Choosing N-representability conditions beyond P, Q and G: 8 electrons in 7 orbitals of uracil with its O1–C2 bond stretched to 1.40 Å

Uracil (C₄H₄N₂O₂, SMILES O=c1cc[nH]c(=O)[nH]1, with its heavy atoms numbered from the left), with its O1–C2 bond stretched from 1.21 to 1.40 Å. It lies in the xy plane. We keep 8 electrons in 7 localized RHF/6-31G orbitals, and freeze the other 50. Filled in the mean field: 1 = σ(C2–N8), 2 = σ(O1–C2), 3 = pz(N8), 4 = p(O1). Empty: 5 = πz*(O1–C2), 6 = σ*(O1–C2), 7 = σ*(C2–N8).

H = Σ h_pq E_pq + ½ Σ (pq|rs)(E_pq E_rs − δ_qr E_ps), where E_pq = a_p†a_q + b_p†b_q, and a and b annihilate up and down electrons. Our bounds are for this finite model, defined by these rounded integrals, with h_pq = h_qp, (pq|rs) = (qp|rs) = (rs|pq) and all others zero. Repulsion integrals under 12 were replaced by their mean field. All energies are in millihartree.
h11 = −4142, h22 = −4185, h33 = −3149, h44 = −3316, h55 = −3065, h66 = −3140, h77 = −3032, h12 = −90, h14 = 38, h16 = 54, h24 = 62, h26 = −83, h27 = −64, h35 = 58, h47 = 23, h67 = 109
(11|11) = 777, (11|22) = 389, (11|33) = 544, (11|44) = 274, (11|55) = 451, (11|66) = 396, (11|77) = 691, (22|22) = 773, (22|33) = 275, (22|44) = 592, (22|55) = 497, (22|66) = 707, (22|77) = 443, (33|33) = 575, (33|44) = 219, (33|55) = 339, (33|66) = 277, (33|77) = 498, (44|44) = 738, (44|55) = 392, (44|66) = 589, (44|77) = 309, (55|55) = 503, (55|66) = 499, (55|77) = 484, (66|66) = 695, (66|77) = 449, (77|77) = 680
(13|13) = 54, (15|15) = 19, (16|16) = 15, (17|17) = 166, (24|24) = 46, (25|25) = 26, (26|26) = 190, (27|27) = 20, (35|35) = 49, (37|37) = 23, (46|46) = 29, (47|47) = 18, (56|56) = 35, (57|57) = 32, (67|67) = 27
(11|14) = 14, (11|16) = 16, (11|17) = −55, (11|24) = −18, (11|26) = −89, (11|27) = 33, (11|35) = 27, (11|47) = −44, (11|67) = −21, (22|14) = −17, (22|16) = −29, (22|17) = 89, (22|26) = 47, (22|27) = −12, (22|35) = −60, (22|47) = 19, (33|14) = 16, (33|16) = 13, (33|17) = −111, (33|24) = −12, (33|26) = −43, (33|27) = 23, (33|35) = 85, (33|47) = −31, (33|67) = −18, (44|16) = −24, (44|17) = 39, (44|26) = 164, (44|27) = −12, (44|35) = −39, (44|47) = 70, (55|17) = 73, (55|26) = −50, (55|35) = −46, (66|14) = −13, (66|16) = −24, (66|17) = 89, (66|26) = 58, (66|35) = −59, (66|47) = 26, (77|26) = −99, (77|27) = 21, (77|47) = −38
(12|17) = 13, (12|26) = −13, (12|67) = −13, (13|37) = −23, (13|57) = −27, (14|17) = −18, (15|37) = −13, (15|57) = 19, (16|17) = −12, (16|67) = 15, (17|26) = −35, (17|35) = −69, (17|67) = 13, (24|46) = 28, (24|67) = 16, (25|56) = −18, (25|57) = 12, (26|47) = 42, (27|67) = −20, (56|57) = −12

How cheaply can we bound the energy E of the lowest singlet to within 0.4? The variational 2-RDM (two-electron reduced density matrix) lower bound, or bootstrap, is a semidefinite program. Its unknowns are the one- and two-body moments (expectation values), and it minimizes ⟨H⟩ under conditions that the true state meets. The moments that it finds, the minimizer, need not be those of any state. They can be taken real, and averaged over spin rotations and the changes of orbitals' signs that leave H unchanged. We start with the sum rules ⟨N⟩ = 8, ⟨E_pq N⟩ = 8⟨E_pq⟩ and ⟨S²⟩ = 0, and with ⟨O†O⟩ ≥ 0 for every O that removes two electrons (the P condition), adds two (Q) or moves one (G). At each step we try further conditions, going on to larger ones, up to a limit, if none gains much. We shortlist them by their results, and from that list keep the cheapest that meets the target, or else the cheapest that gains at least half as much as the best.

For orbital 1, say, α1 = a1†a1, β1 = b1†b1, α1′ = 1 − α1, n1 = E11, m1 = 2 − n1, S1 is its spin, and z1, s1 and d1 project on zero, single and double occupation. A configuration lists the number of electrons in each orbital. The upper bound comes from a trial state, here the lowest singlet eigenvector, at −17795.470. Its main configurations, with their weights rounded down, are 2222000 97.5%, 2022020 0.78%, 1212101 0.49%, 0222002 0.46%, 2121011 0.16%, 2202200 0.15%. Numbers are computed in floating point unless they are called proved. Proved bounds are rounded outwards. Unproved energies and gains can be off by 1 in their last digit, as we round them so that they add up. Working uses the printed numbers, an expectation value given without working uses the unrounded moments, and a 0 may be a small number rounded.

Step 1. P, Q and G give −17799.645, which leaves a gap of 4.175. We show a few of the moments, rounded, in units of 10⁻⁵. We mostly pick ones that differ a lot from the trial state's, or that a test below depends on.
moment | meaning | trial state | minimizer
z1 | σ(C2–N8) empty | 490 | 583
z2 | σ(O1–C2) empty | 821 | 929
m1m4 | holes in σ(C2–N8) times holes in p(O1) | 6 | 903
m2n5 | holes in σ(O1–C2) times electrons in πz*(O1–C2) | 103 | 1408
n5n6 | electrons in πz*(O1–C2) times electrons in σ*(O1–C2) | 23 | 1481
S1·S3 | spin correlation of σ(C2–N8) and pz(N8) | −119 | −200
E62E74 | electrons from σ(O1–C2) to σ*(O1–C2) and from p(O1) to σ*(C2–N8) | −8151 | −11078
Against the trial state, the minimizer changes the terms of H that move no electrons by +6.16. Among the others, it saves most on moving two electrons from σ(O1–C2) and p(O1) to σ*(O1–C2) and σ*(C2–N8) (−2.46), then two electrons from σ(C2–N8) and pz(N8) to πz*(O1–C2) and σ*(C2–N8) (−1.38), then a pair from σ(O1–C2) to πz*(O1–C2) (−1.04).
With K = n5 + n6 + n7 electrons excited, ⟨K(K − 1)⟩/⟨K⟩ would be 1 for double excitations alone. It is 1.00 in the trial state and 2.11 in the minimizer, whose excitations come in larger bunches.

Erdahl's T1 condition is ⟨O†O + OO†⟩ ≥ 0 for any sum O of products of three annihilators. The three-body terms cancel. T2 is like T1, but for products of a creator followed by two annihilators. The negative eigenvalues of the whole T1 matrix, over spin orbitals, add up to −8811 in those units, with most weight on products of the orbitals 127 (7%), 126 (7%), 457 (6%) and 167 (6%). Those of T2 add up to −50109, led by 7†26 (2%), 1†45 (2%), 5†26 (2%) and 2†26 (2%).

To find the numbered tests, we scan thousands of simple inequalities at the minimizer, and pick a few that it breaks, favouring short ones with a large estimated gain. For contrast, we sometimes add one that it meets.

(1) An orbital that is empty or doubly occupied acts as a spin ½ (Anderson's pseudospin), which adding a pair flips. W = ¼[(n5 − 1)(n6 − 1) + (E56² + E65²)] is a product of the pseudospins of πz*(O1–C2) and σ*(O1–C2). It is ¼ or −¾ if neither is singly occupied, and otherwise 0. So W ≤ ¼(1 − s5).
⟨¼(1 − s5) − W⟩ = ⟨¼ n6 + ½ d5 − ¼ n5n6 − ½ E65²⟩ = ¼(2201) + ½(538) − ¼(1481) − ½(516) = 191, so it holds. The trial state gives 460.

(2) W = 2 S1·S7 + S1·S3 vanishes unless σ(C2–N8) has an unpaired electron. If only orbital 7 has one too, W ≥ −3/2, and if only 3 has, W ≥ −¾. If both have, W is ¾ in the quartet and −¾ ± ½√3 in the doublets. So, rounding down, W ≥ −(13/8) s1.
⟨(13/8) s1 + 2 S1·S7 + S1·S3⟩ = (13/8)(536) + 2(−402) + (−200) = −133, which is impossible. The trial state gives 31.

(3) X = β4′ + α7 − α1′ takes integer values, so X(X − 1) ≥ 0.
⟨½X(X − 1)⟩ = ⟨α1′ − α1′β4′ − α1′α7 + β4′α7⟩ = 851 − 197 − 843 + 134 = −55, which is impossible. The trial state gives 35.

(4) The spin of σ*(O1–C2) can couple to σ(O1–C2) only while that holds one electron, and S2·S6 is −¾ in a singlet and ¼ in a triplet. So S2·S6 ≥ −¾ s2.
⟨¾ s2 + S2·S6⟩ = ¾(240) + (−204) = −24, which is impossible. The trial state gives 7.4.

T2′ extends T2 by letting each of its two squares add its own single annihilators, on any of the same orbitals, to O. Braces limit O to some orbitals. Three sets in braces give the orbitals for each of O's three factors. We can ask that a few orbitals have a positive reduced density matrix, with only the electron numbers and spins that the other orbitals can complete. Its higher moments are new unknowns, shared with any other condition on those orbitals. Occupation probabilities are only the diagonal of a density matrix: each pattern of up and down electrons on the orbitals gets a nonnegative probability.
A condition's cost is its number of Lagrange multipliers: one for an equation or inequality, and r(r + 1)/2 for each spin block with r rows, which makes 3724 for P, Q and G. Its least eigenvalue is that of its matrix at the current minimizer, in the moments' units, with a row for each distinct product of operators. Its gain is the rise in the bound when we add it and solve again. A density matrix has a row for each allowed state. Higher moments are chosen to make the least eigenvalue as large as possible, even where kept conditions share them.
To search for good orbitals for a type of condition, we estimate the gains of many choices, solve with up to three of the most promising, and list the best. Other candidates may just take the orbitals of a numbered test. In all we solve with 18 conditions, and list 10.
condition | cost | least eigenvalue | gain
density matrix of {2,6} | 15 | −4.7 | 0.035
occupation probabilities of {1,4,7} | 36 | −3.5 | 0.043
(4) for every choice of orbitals | 42 | – | 0.019
T2′ on {2,6} | 81 | −19 | 0.035
density matrix of {1,4,7} | 105 | −8.3 | 0.218
(3) for every choice of orbitals | 105 | – | 0.052
density matrix of {1,3,7} | 105 | −2.8 | 0.148
(2) for every choice of orbitals | 210 | – | 0.105
T1 on {2,4,6,7} | 220 | −127 | 0.406
T1 on {1,6}{2,6}{1,4,6,7} | 238 | −184 | 0.565
We keep T1 on {2,4,6,7}, and the gap falls to 3.769.

Step 2. The unit is now 10⁻⁴.
moment | meaning | trial state | minimizer
m1n7 | holes in σ(C2–N8) times electrons in σ*(C2–N8) | 247 | 279
m2n5 | holes in σ(O1–C2) times electrons in πz*(O1–C2) | 10 | 131
m3n7 | holes in pz(N8) times electrons in σ*(C2–N8) | 61 | 104
n5n6 | electrons in πz*(O1–C2) times electrons in σ*(O1–C2) | 2 | 110
E62E74 | electrons from σ(O1–C2) to σ*(O1–C2) and from p(O1) to σ*(C2–N8) | −815 | −1104
⟨K(K − 1)⟩/⟨K⟩ is 1.97, against 1.00 in the trial state.

The negative eigenvalues of T1 add up to −760, led by 127 (9%), 126 (7%), 256 (7%) and 137 (7%). Those of T2 add up to −4323, led by 1†47 (2%), 1†45 (2%), 3†26 (2%) and 7†26 (2%).

(5) X = α1′ + α3′ − α7 takes integer values, so X(X − 1) ≥ 0.
⟨½X(X − 1)⟩ = ⟨α7 + α1′α3′ − α1′α7 − α3′α7⟩ = 91 + 10 − 83 − 21 = −3, which is impossible. The trial state gives 11. Mixing in 3/14 ≈ 21% of the trial state would repair it, so alone it can close at most that much of the gap.

(6) This tests the amplitude for moving two electrons from σ(C2–N8) and pz(N8) to p(O1) and πz*(O1–C2) with the T1 operators u = a1a3a7 and v = a4a5a7, writing (u,v) for ⟨u†v + vu†⟩.
(u,u) = ⟨α1α3α7 + α1′α3′α7′⟩ = ⟨α7 + α1′α3′ − α1′α7 − α3′α7⟩ = 91 + 10 − 83 − 21 = −3, which is already impossible
(v,v) = ⟨α4α5α7 + α4′α5′α7′⟩ = ⟨α4′ − α4′α5 − α4′α7 + α5α7⟩ = 35 − 27 − 27 + 30 = 11
(u,v) = ⟨a4†a5†a3a1⟩ = 5
For O = 3u − v, (O,O) = 9(−3) + 11 − 6(5) = −46, which is impossible. The trial state gives 99. So alone it can close at most 46/145 ≈ 32% of the gap.

Three-positivity is ⟨O†O⟩ ≥ 0 for every O with terms of degree one and three, with the three-body moments as new unknowns.
We solve with 40 conditions, and list 12. From a long list like this one we also drop some at random, but never the best of all.
condition | cost | least eigenvalue | gain
(5) alone | 1 | – | 0.031
(6) alone | 1 | – | 0.079
T1 on {1,3,7} | 37 | −4.5 | 0.051
T2 on {3,5}†{2,6}{2,6} | 39 | −15 | 0.052
T1 on {1}{2,6}{1,4,7} | 65 | −11 | 0.293
T1 on {1,3,5,7} | 220 | −7.7 | 0.295
T1 on {1,2}{4,7}{1,3,6,7} | 484 | −12 | 0.558
T2′ on {2,6,7}†{2,6}{3,5} | 673 | −23 | 0.166
T1 on {1,3,4,5,7} | 875 | −11 | 0.702
three-positivity on {1,5,7} | 1094 | −4.8 | 0.176
T2 on {2,4,6,7}†{1,7}{1,2,4} | 1200 | −22 | 0.795
T1 on {5,6,7}{1,2,3,4}{1,5,6,7} | 1884 | −20 | 0.989
We keep T1 on {1,2}{4,7}{1,3,6,7}, and the gap falls to 3.211.

Step 3.
moment | meaning | trial state | minimizer
z1 | σ(C2–N8) empty | 49 | 57
m2n5 | holes in σ(O1–C2) times electrons in πz*(O1–C2) | 10 | 123
n5n6 | electrons in πz*(O1–C2) times electrons in σ*(O1–C2) | 2 | 118
S1·S3 | spin correlation of σ(C2–N8) and pz(N8) | −12 | −20
E62E74 | electrons from σ(O1–C2) to σ*(O1–C2) and from p(O1) to σ*(C2–N8) | −815 | −1022
⟨K(K − 1)⟩/⟨K⟩ is 1.88, against 1.00 in the trial state.

The negative eigenvalues of T1 add up to −606, led by 457 (8%), 367 (5%), 157 (5%) and 256 (4%). Those of T2 add up to −3507, led by 1†47 (3%), 7†26 (2%), 2†17 (2%) and 6†17 (2%).

(7) The spin of σ(C2–N8) can't pair fully with pz(N8) and σ*(C2–N8) at once. They have spin j ≤ 1, and its product with a spin ½ is at least −(j + 1)/2. So S1·(S3 + S7) ≥ −s1.
⟨s1 + S1·S3 + S1·S7⟩ = 54 + (−20) + (−40) = −6, which is impossible. The trial state gives 6.4.

We solve with 23 conditions, and list 10.
condition | cost | least eigenvalue | gain
density matrix of {1,3,7} | 105 | −0.25 | 0.064
T2′ on {1,2,7} | 606 | −8.1 | 0.110
T1 on {1,3,4,5,7} | 875 | −12 | 0.425
density matrix of {1,3,5,7} | 902 | −0.41 | 0.635
T2 on {1,2,6,7}†{1,7}{2,4,7} | 1200 | −13 | 0.387
T1 on {6,7}{1,5,6,7}{1,2,3,4,5,7} | 1675 | −11 | 0.426
T1 on {5,6,7}{1,2,3,4}{1,5,6,7} | 1884 | −13 | 0.533
T1 on {1,2,4,5,6,7} | 2695 | −18 | 0.770
T2′ on {1,3,5,7} | 2928 | −18 | 0.409
T2 on {1,2,5,6,7}†{1,2,5}{5,6,7} | 4475 | −15 | 0.501
We keep T1 on {1,3,4,5,7}, and the gap falls to 2.786.

Step 4.
moment | meaning | trial state | minimizer
m2n5 | holes in σ(O1–C2) times electrons in πz*(O1–C2) | 10 | 125
m2n6 | holes in σ(O1–C2) times electrons in σ*(O1–C2) | 342 | 373
n5n6 | electrons in πz*(O1–C2) times electrons in σ*(O1–C2) | 2 | 95
E51E73 | electrons from σ(C2–N8) to πz*(O1–C2) and from pz(N8) to σ*(C2–N8) | −377 | −288
E62E74 | electrons from σ(O1–C2) to σ*(O1–C2) and from p(O1) to σ*(C2–N8) | −815 | −987
Against the trial state, the minimizer changes the terms of H that move no electrons by +5.09. Among the others, it saves most on moving two electrons from σ(O1–C2) and p(O1) to σ*(O1–C2) and σ*(C2–N8) (−1.45), then two electrons from σ(C2–N8) and pz(N8) to πz*(O1–C2) and σ*(C2–N8) (−0.95), then a pair from σ(O1–C2) to πz*(O1–C2) (−0.71).
⟨K(K − 1)⟩/⟨K⟩ is 1.76, against 1.00 in the trial state.

The negative eigenvalues of T1 add up to −488, led by 256 (10%), 367 (5%), 167 (5%) and 266 (5%). Those of T2 add up to −2759, led by 2†26 (2%), 2†17 (2%), 7†26 (2%) and 7†25 (2%).

(8) This tests the spins and occupations of σ(O1–C2), πz*(O1–C2) and σ*(O1–C2) with the T1 operators u = a2a5b6 and v = b2a5a6.
(u,u) = ⟨α2α5β6 + α2′α5′β6′⟩ = ⟨α2′ − α2′α5 − α2′β6 + α5β6⟩ = 103 − 32 − 87 + 23 = 7
(v,v) = ⟨β2α5α6 + β2′α5′α6′⟩ = ⟨β2′ − β2′α5 − β2′α6 + α5α6⟩ = 103 − 31 − 87 + 25 = 10
(u,v) = ⟨−a2†b6†b2a6⟩ = −13
For O = u + v, (O,O) = 7 + 10 + 2(−13) = −9, which is impossible. The trial state gives 1.3.

We solve with 14 conditions, and list 8.
condition | cost | least eigenvalue | gain
T1 on {2}{5}{6} | 4 | −5.6 | 0.025
T1 on {2,5,6} | 37 | −11 | 0.062
density matrix of {1,2,5,6} | 902 | −0.45 | 0.626
three-positivity on {2,5,6} | 1094 | −7.9 | 0.161
T2′ on {1,2,6,7} | 2928 | −18 | 0.335
three-positivity on {1,2,5,6} | 5732 | −11 | 0.537
all of T1 | 6958 | −22 | 1.382
T2 on {1,2,3,5,6,7}†{1,2,3}{2,5,6,7} | 11802 | −17 | 0.722
We keep all of T1, and the gap falls to 1.404.

Step 5. The unit is now 10⁻⁵.
moment | meaning | trial state | minimizer
d6 | σ*(O1–C2) doubly occupied | 848 | 907
m1m2 | holes in σ(C2–N8) times holes in σ(O1–C2) | 88 | 569
n5n6 | electrons in πz*(O1–C2) times electrons in σ*(O1–C2) | 23 | 486
S2·S6 | spin correlation of σ(O1–C2) and σ*(O1–C2) | −170 | −193
E62E74 | electrons from σ(O1–C2) to σ*(O1–C2) and from p(O1) to σ*(C2–N8) | −8151 | −9145
⟨K(K − 1)⟩/⟨K⟩ is 1.49, against 1.00 in the trial state.

The negative eigenvalues of T2 add up to −6247, led by 2†17 (4%), 6†17 (3%), 2†26 (3%) and 1†17 (3%).

(9) X = β1′ + β2′ + α6 − α2′ − β6 takes integer values, so X(X − 1) ≥ 0.
⟨½X(X − 1)⟩ = ⟨α2′ + β6 − β1′α2′ + β1′β2′ + β1′α6 − β1′β6 − α2′β2′ − α2′α6 + β2′α6 + α2′β6 − β2′β6 − α6β6⟩ = 975 + 1051 − 152 + 133 + 141 − 149 − 847 − 954 + 826 + 826 − 954 − 907 = −11, which is impossible. The trial state gives 7.8. So alone it can close at most 11/18.8 ≈ 59% of the gap.

We solve with 7 conditions, and list 5.
condition | cost | least eigenvalue | gain
(9) alone | 1 | – | 0.011
occupation probabilities of {1,2,6} | 36 | −0.37 | 0.011
(9) for every choice of orbitals | 105 | – | 0.011
T2 on {1,2,4,6,7}†{1,2,7}{1,6,7} | 2950 | −44 | 0.173
T2′ on {1,2,4,6,7} | 10455 | −122 | 0.490
We keep T2′ on {1,2,4,6,7}, and the gap falls to 0.914.

Step 6. The unit is now 10⁻⁴.
moment | meaning | trial state | minimizer
n5 | electrons in πz*(O1–C2) | 108 | 132
m4n5 | holes in p(O1) times electrons in πz*(O1–C2) | 1 | 29
n5n7 | electrons in πz*(O1–C2) times electrons in σ*(C2–N8) | 54 | 87
E53² | a pair from pz(N8) to πz*(O1–C2) | −803 | −891
E71² | a pair from σ(C2–N8) to σ*(C2–N8) | −1350 | −1379
⟨K(K − 1)⟩/⟨K⟩ is 1.29, against 1.00 in the trial state.

The whole T1 matrix has hardly any negative part. The negative eigenvalues of T2 add up to −256, led by 7†15 (5%), 1†17 (3%), 5†35 (3%) and 3†35 (3%).

We solve with 11 conditions, and list 8.
condition | cost | least eigenvalue | gain
density matrix of {1,3,5,7} | 902 | −0.14 | 0.196
T1 on {1,2,3,4,5,6} | 2695 | 0.04 | 0.000
T2 on {1,2,4,6,7}†{1,2,7}{1,6,7} | 2950 | 0.11 | 0.000
T2 on {1,3,4,5,7}†{3,5}{1,3,4,7} | 3480 | −3.1 | 0.057
T2 on {1,2,3,4,5,7}†{1,2,3,5,7}{1,2,3,4,5,7} | 26250 | −4.9 | 0.158
T2′ on {1,2,3,5,7}†{1,3,5,7}{1,2,3,4,5,6,7} | 27100 | −5.5 | 0.330
T2′ on {1,2,3,5,6,7}†{1,2,3,4,5,6,7}{1,2,3,4,5,6,7} | 55587 | −12 | 0.766
all of T2 | 69874 | −8.5 | 0.838
The last addition has cut the gain of T2 on {1,2,4,6,7}†{1,2,7}{1,6,7} from 0.173 to 0.000. We keep T2′ on {1,2,3,5,6,7}†{1,2,3,4,5,6,7}{1,2,3,4,5,6,7}, and the gap falls to 0.148.

These six additions cost 74579, and meet the target. Leaving out each addition in turn would lose 0.000, 0.000, 0.000, 0.000, 0.001 and 0.766. So T2′ on {1,2,4,6,7}, the costliest that the target can spare, could now be dropped, which would save 10455 and leave a gap of 0.149. For comparison, P, Q and G would leave 1.404 with all of T1 at a cost of 6958, or 0.076 with all of T2′ at a cost of 74781.

For the conditions that we kept, the Lagrange multipliers write H as a constant plus terms with nonnegative expectation values (a sum-of-squares certificate, too long to print). Rounding them and the trial state, checking in exact arithmetic and rounding the result outwards proves −17795.618 ≤ E ≤ −17795.469.
Evaluating the certificate in the trial state shows where the remaining gap is, rounded so as to add up: 0.001 in P, 0.004 in Q, 0.016 in G, 0.002 in all of T1, 0.003 in T2′ on {1,2,4,6,7} and 0.122 in T2′ on {1,2,3,5,6,7}†{1,2,3,4,5,6,7}{1,2,3,4,5,6,7}. The other conditions have under 0.001 each.